Delsarte–Yudin bounds for 27 particles on the sphere S² with the long-range repulsion −r

N = 27 classical particles lie on the unit sphere in ℝ³, and r is the chord between two. The energy E sums −r over all 351 pairs, and E₀ is its minimum.

Bounds are rounded outwards (lower ones down, upper ones up). Gaps come from the printed bounds.

With t = x·y = 1 − r²/2, a pair has f(t) = −(2 − 2t)^(1/2). The zonal polynomials of S² are P₁ = t, P₂ = (3t² − 1)/2, P₃ = (5t³ − 3t)/2, P₄ = (35t⁴ − 30t² + 3)/8, P₅ = (63t⁵ − 70t³ + 15t)/8, P₆ = (231t⁶ − 315t⁴ + 105t² − 5)/16, … By the addition theorem, each structure factor S_k = 1 + (2/27) Σ_pairs P_k(t) is a sum of squares. For h = Σ c_k P_k,
E = 364.5 c₀ − 13.5 h(1) + Σ_pairs (f − h) + 13.5 Σ_(k≥1) c_k S_k,
so E₀ ≥ 364.5 c₀ − 13.5 h(1) if h ≤ f and c₁, c₂, … ≥ 0.

Where should h touch f? The uniform moments are ⟨t^j⟩ = 0, 1/3, 0, 1/5, 0, 1/7, 0, 1/9, 0, … If S₁ to S_m vanished, a particle's 26 partners would have Σ t^j = 27⟨t^j⟩ − 1 = −1, 8, −1, 22/5, −1, 20/7, −1, 2, −1, … up to j = m. Rule m, the Gauss or Radau quadrature for these sums, puts w partners at each root t of a polynomial. As f's derivatives are nonnegative, its Hermite interpolant there is an h ≤ f. Each has c_k ≥ 0, and proves E₀ ≥ 13.5 Σ w f. The last column is the rule's own 1 + Σ w P_(m+1)(t), which no real configuration can make negative. All entries are calculated from the unrounded t and w.
m | polynomial | t (w) | f(t) | lower bound | S_(m+1)
1 | 26t + 1 | −1/26 (26) | −1.441 | −505.9 | −12
2 | (t + 1)(25t − 7) | −1 (6.47), 7/25 (19.53) | −2.000, −1.200 | −491.07 | −13
3 | 23t² + 2t − 7 | −0.597 (12.88), 0.510 (13.12) | −1.787, −0.9900 | −486.13 | −8.2
4 | (t + 1)(35t² − 10t − 7) | −1 (2.84), −0.327 (13.14), 0.612 (10.02) | −2.000, −1.629, −0.8805 | −484.772 | −8.1
5 | 30t³ + 5t² − 16t − 1 | −0.789 (7.02), −0.062 (11.32), 0.684 (7.66) | −1.892, −1.457, −0.7948 | −484.172 | −5.4
6 | (t + 1)(175t³ − 35t² − 75t + 7) | −1 (1.55), −0.610 (8.17), 0.091 (9.84), 0.719 (6.45) | −2.000, −1.794, −1.348, −0.7499 | −483.9807 | −4.4
7 | 385t⁴ + 140t³ − 270t² − 60t + 21 | −0.879 (4.09), −0.421 (7.83), 0.200 (8.36), 0.738 (5.73) | −1.939, −1.686, −1.265, −0.7244 | −483.9121 | −1.4
8 | (t + 1)(147t⁴ + 28t³ − 98t² − 12t + 7) | −1 (0.72), −0.802 (4.48), −0.355 (7.33), 0.226 (7.88), 0.741 (5.59) | −2.000, −1.899, −1.646, −1.244, −0.7198 | −483.9038 | 3.5
At m = 9, 42t⁵ + 105t⁴ − 70t² − 10t + 5 has a root outside (−1, 1). Rule 8 has S₁₀ = 7.3, S₁₁ = −3.2, S₁₂ = −0.31, S₁₃ = 0.56, S₁₄ = 0.55.

For an explicit h of degree 5, round the nodes to −0.8, −0.8, −0.1, −0.1, 0.7, 0.7 (doubled where h is tangent). Calculated unrounded and shown to 5 decimals, f's divided differences are
order 0: −1.89737, −1.89737, −1.48324, −1.48324, −0.7746, −0.7746
order 1: 0.52705, 0.59161, 0.6742, 0.8858, 1.29099
order 2: 0.09223, 0.11799, 0.2645, 0.50649
order 3: 0.03679, 0.09768, 0.30248
order 4: 0.04059, 0.13653
order 5: 0.06396
h = −1.89737 + 0.52705(t + 0.8) + 0.09223(t + 0.8)² + 0.03679(t + 0.8)²(t + 0.1) + 0.04059(t + 0.8)²(t + 0.1)² + 0.06396(t + 0.8)²(t + 0.1)²(t − 0.7)
= −1.41437 + 0.70386t + 0.15993t² + 0.09131t³ + 0.11095t⁴ + 0.06396t⁵
= −1.33887 + 0.78606 P₁ + 0.17002 P₂ + 0.06495 P₃ + 0.02536 P₄ + 0.00812 P₅.
Here f − h = (t + 0.8)²(t + 0.1)²(t − 0.7)² f⁽⁶⁾(ξ)/720 ≥ 0, h(1) = −0.28436 and E₀ ≥ −484.18.

Rule 8 violates S₁₁ ≥ 0. Linear programs go further, with h ≤ f proved in interval arithmetic.
degree | k > 8 held at S_k ≈ 0 | nearest shells t (w) with w ≥ 0.01, uncertified | lower bound | next S_k ≤ −0.002 (k ≤ 26) | seconds
11 | 11 | −0.332 (6.91), 0.23 (7.76), 0.741 (5.57) | −483.9031 | S₁₂ = −3.6 | 0.07
12 | 11, 12 | −0.231 (4.48), 0.242 (7.4), 0.742 (5.54) | −483.9019 | S₁₃ = −3.1 | 0.07
13 | 11, 12, 13 | −0.04 (2.96), 0.264 (6.46), 0.743 (5.49) | −483.9007 | S₁₄ = −2.1 | 0.07
14 | 11, 12, 13, 14 | 0.072 (3.8), 0.293 (5.01), 0.743 (5.46) | −483.9000 | S₁₅ = −1.2 | 0.08
26 | 11, 12, 13, 14, 15, 21, 22, 23 | 0.116 (4.53), 0.313 (4.01), 0.744 (5.44) | −483.8997 | – | 0.1

The best of 1000 numerical descents has, numerically, the point group D5h, 4 kinds of site (10 + 10 + 5 + 2) and the Delaunay coordinations 5 (×12), 6 (×15), with t from −1 to 0.768. Its verified energy gives −483.8997 ≤ E₀ ≤ −483.8883. Random positions average −468.00, so the correlation energy (the amount that the upper bound saves) is 15.89. Relative to the correlation energy, the gap is 139% at degree 1, 45% at 2, 14% at 3, 5.6% at 4, 1.8% at 5, 0.58% at 6, 0.15% at 7, 0.098% at 8, 0.093% at 11, 0.086% at 12, 0.078% at 13, 0.074% at 14 and 0.072% at 26.

Of the remaining gap of 0.0114, Σ (f − h) supplies 35.8% (all shares are uncertified, and from unrounded values). Here the trial's pairs are assigned to the relaxed optimum's nearest shell in t, for the first 7 of 9:
r | partners, relaxed | partners, trial | share of gap
0.716 | 5.44 | 5.56 | 33.6%
1.172 | 4.01 | 4.07 | 1.6%
1.330 | 4.53 | 4.44 | 0.4%
1.630 | 4.31 | 2.59 | 0.1%
1.668 | 0.78 | 2.96 | under 0.1%
1.765 | 2.88 | 2.22 | under 0.1%
1.897 | 1.17 | 1.11 | under 0.1%
The S_k supply 64.2%, with 13.9% from those that the next table leaves out. Forbidding P_k at degree 26 adds the last column to the relative gap. A 0 means zero within the solvers' tolerance.
k | c_k | relaxed S_k | trial S_k | share of gap | loss
1 | 0.792 | 0 | 0 | 0% | 1000%
2 | 0.178 | 0 | 7.0×10⁻⁶ | 0.1% | 117%
5 | 0.0161 | 0 | 0.012 | 23.1% | 4.3%
6 | 0.00697 | 0 | 0.00011 | 0.1% | 1.4%
7 | 0.00248 | 0 | 0.038 | 11.1% | 0.43%
8 | 0.000567 | 0 | 0.21 | 14.2% | 0.018%
9 | 0 | 4.9 | 5.0 | 0% | 0
10 | 0 | 3.3 | 2.4 | 0% | 0
11 | 0.000123 | 0 | 0.11 | 1.7% | 0.015%

No slack term can exceed the gap, so a ground state has every r ≥ 0.44 (by interval bounds on the last f − h; the trial's least is 0.681) and S₁ ≤ 0.0114/(13.5c₁) ≤ 0.0011, or |Σx| ≤ 0.18.